The saturation field of a Heisenberg magnet on a graph of six sites and nine bonds

Site i has spin sᵢ and spin vector Sᵢ (ħ = 1). When −BΣᵢ Sᵢᶻ is added, the fully polarized state is a ground state exactly when B ≥ B*. Enclose B* for
  (a) H = 2S₁·S₂ + 2S₁·S₃ + 2S₂·S₄ + 2S₂·S₅ + 2S₂·S₆ + 2S₃·S₄ + 2S₃·S₅ + 2S₃·S₆ + 3S₅·S₆, with all spins 1/2
  (b) H = S₁·S₂ + S₁·S₃ + S₂·S₄ + S₂·S₅ + S₂·S₆ + S₃·S₄ + S₃·S₅ + S₃·S₆ + S₅·S₆, with all spins 1/2
  (c) H = S₁·S₂ + S₁·S₃ + S₂·S₄ + S₂·S₅ + S₂·S₆ + S₃·S₄ + S₃·S₅ + S₃·S₆ + S₅·S₆, with spin 1 on sites 1, 2, 3 and 4; 1/2 on sites 5 and 6
  (d) H = S₁·S₂ + S₁·S₃ + S₂·S₄ + S₂·S₅ + S₂·S₆ + S₃·S₄ + S₃·S₅ + S₃·S₆ + S₅·S₆, with all spins 3/2

(a) Put nᵢ = sᵢ − Sᵢᶻ ≥ 0 and let J be the couplings. Counted from the polarized state, the energy is Σ Jnᵢnⱼ + Σ (B − Σⱼ Jsⱼ)nᵢ plus the transverse exchange. With |A|² = A†A, that exchange is the cross part of W/2, where
  W = (1/2)|4S₁⁺ + S₂⁺ + S₃⁺|² + (1/2)|S₂⁺ + S₃⁺ + 4S₄⁺|² + (1/3)|3S₂⁺ − S₃⁺ + 2S₅⁺ + 2S₆⁺|² + (8/3)|S₃⁺ + S₅⁺ + S₆⁺|² + |S₅⁺ − S₆⁺|².
The rest of W is Σ κᵢSᵢ⁻Sᵢ⁺, and Sᵢ⁻Sᵢ⁺ = nᵢ(2sᵢ + 1 − nᵢ) ≤ 2sᵢnᵢ. Both W and Σ Jnᵢnⱼ are nonnegative and can be dropped. So no number of flips lowers the energy once B ≥ Σⱼ Jsⱼ + κᵢsᵢ at every site:
site | Σⱼ Jsⱼ | κᵢ | field
1 | 2 | 8 | 6
2 | 4 | 1/2 + 1/2 + 3 = 4 | 6
3 | 4 | 1/2 + 1/2 + 1/3 + 8/3 = 4 | 6
4 | 2 | 8 | 6
5 | 7/2 | 4/3 + 8/3 + 1 = 5 | 6
6 | 7/2 | 4/3 + 8/3 + 1 = 5 | 6
So B* ≤ 6.

One magnon, made by Σ uᵢSᵢ⁻, lowers the energy if B < Σ Jsᵢsⱼ(uᵢ − uⱼ)²/Σ sᵢuᵢ². With u = (−1, 2, 2, −1, −1, −1),
  B* ≥ [4·3²]/[2·1² + 2²] = 6. The bounds meet, so B* = 6.

(b) Now
  W = (1/4)|4S₁⁺ + S₂⁺ + S₃⁺|² + (1/4)|S₂⁺ + S₃⁺ + 4S₄⁺|² + (1/6)|3S₂⁺ − S₃⁺ + 2S₅⁺ + 2S₆⁺|² + (4/3)|S₃⁺ + S₅⁺ + S₆⁺|² + |S₅⁺ − S₆⁺|².
It is enough that B reach these fields:
site | Σⱼ Jsⱼ | κᵢ | field
1 | 1 | 4 | 3
2 | 2 | 1/4 + 1/4 + 3/2 = 2 | 3
3 | 2 | 1/4 + 1/4 + 1/6 + 4/3 = 2 | 3
4 | 1 | 4 | 3
5 | 3/2 | 2/3 + 4/3 + 1 = 3 | 3
6 | 3/2 | 2/3 + 4/3 + 1 = 3 | 3
So B* ≤ 3.

With u = (−1, 2, 2, −1, −1, −1),
  B* ≥ [2·3²]/[2·1² + 2²] = 3. The bounds meet, so B* = 3.

(c) Now
  W = (1/3)|3S₁⁺ + S₂⁺ + S₃⁺|² + (1/3)|S₂⁺ + S₃⁺ + 3S₄⁺|² + (1/12)|4S₂⁺ − 2S₃⁺ + 3S₅⁺ + 3S₆⁺|² + (1/4)|2S₃⁺ + 3S₅⁺ + 3S₆⁺|² + 2|S₅⁺ − S₆⁺|².
It is enough that B reach these fields:
site | Σⱼ Jsⱼ | κᵢ | field
1 | 2 | 3 | 5
2 | 3 | 1/3 + 1/3 + 4/3 = 2 | 5
3 | 3 | 1/3 + 1/3 + 1/3 + 1 = 2 | 5
4 | 2 | 3 | 5
5 | 5/2 | 3/4 + 9/4 + 2 = 5 | 5
6 | 5/2 | 3/4 + 9/4 + 2 = 5 | 5
So B* ≤ 5.

With u = (−2, 3, 3, −2, −2, −2),
  B* ≥ [6·5²]/[3·2² + 2·3²] = 5. The bounds meet, so B* = 5.

(d) Now
  W = (1/4)|4S₁⁺ + S₂⁺ + S₃⁺|² + (1/4)|S₂⁺ + S₃⁺ + 4S₄⁺|² + (1/6)|3S₂⁺ − S₃⁺ + 2S₅⁺ + 2S₆⁺|² + (4/3)|S₃⁺ + S₅⁺ + S₆⁺|² + |S₅⁺ − S₆⁺|².
It is enough that B reach these fields:
site | Σⱼ Jsⱼ | κᵢ | field
1 | 3 | 4 | 9
2 | 6 | 1/4 + 1/4 + 3/2 = 2 | 9
3 | 6 | 1/4 + 1/4 + 1/6 + 4/3 = 2 | 9
4 | 3 | 4 | 9
5 | 9/2 | 2/3 + 4/3 + 1 = 3 | 9
6 | 9/2 | 2/3 + 4/3 + 1 = 3 | 9
So B* ≤ 9.

With u = (−1, 2, 2, −1, −1, −1),
  B* ≥ [18·3²]/[6·1² + 3·2²] = 9. The bounds meet, so B* = 9.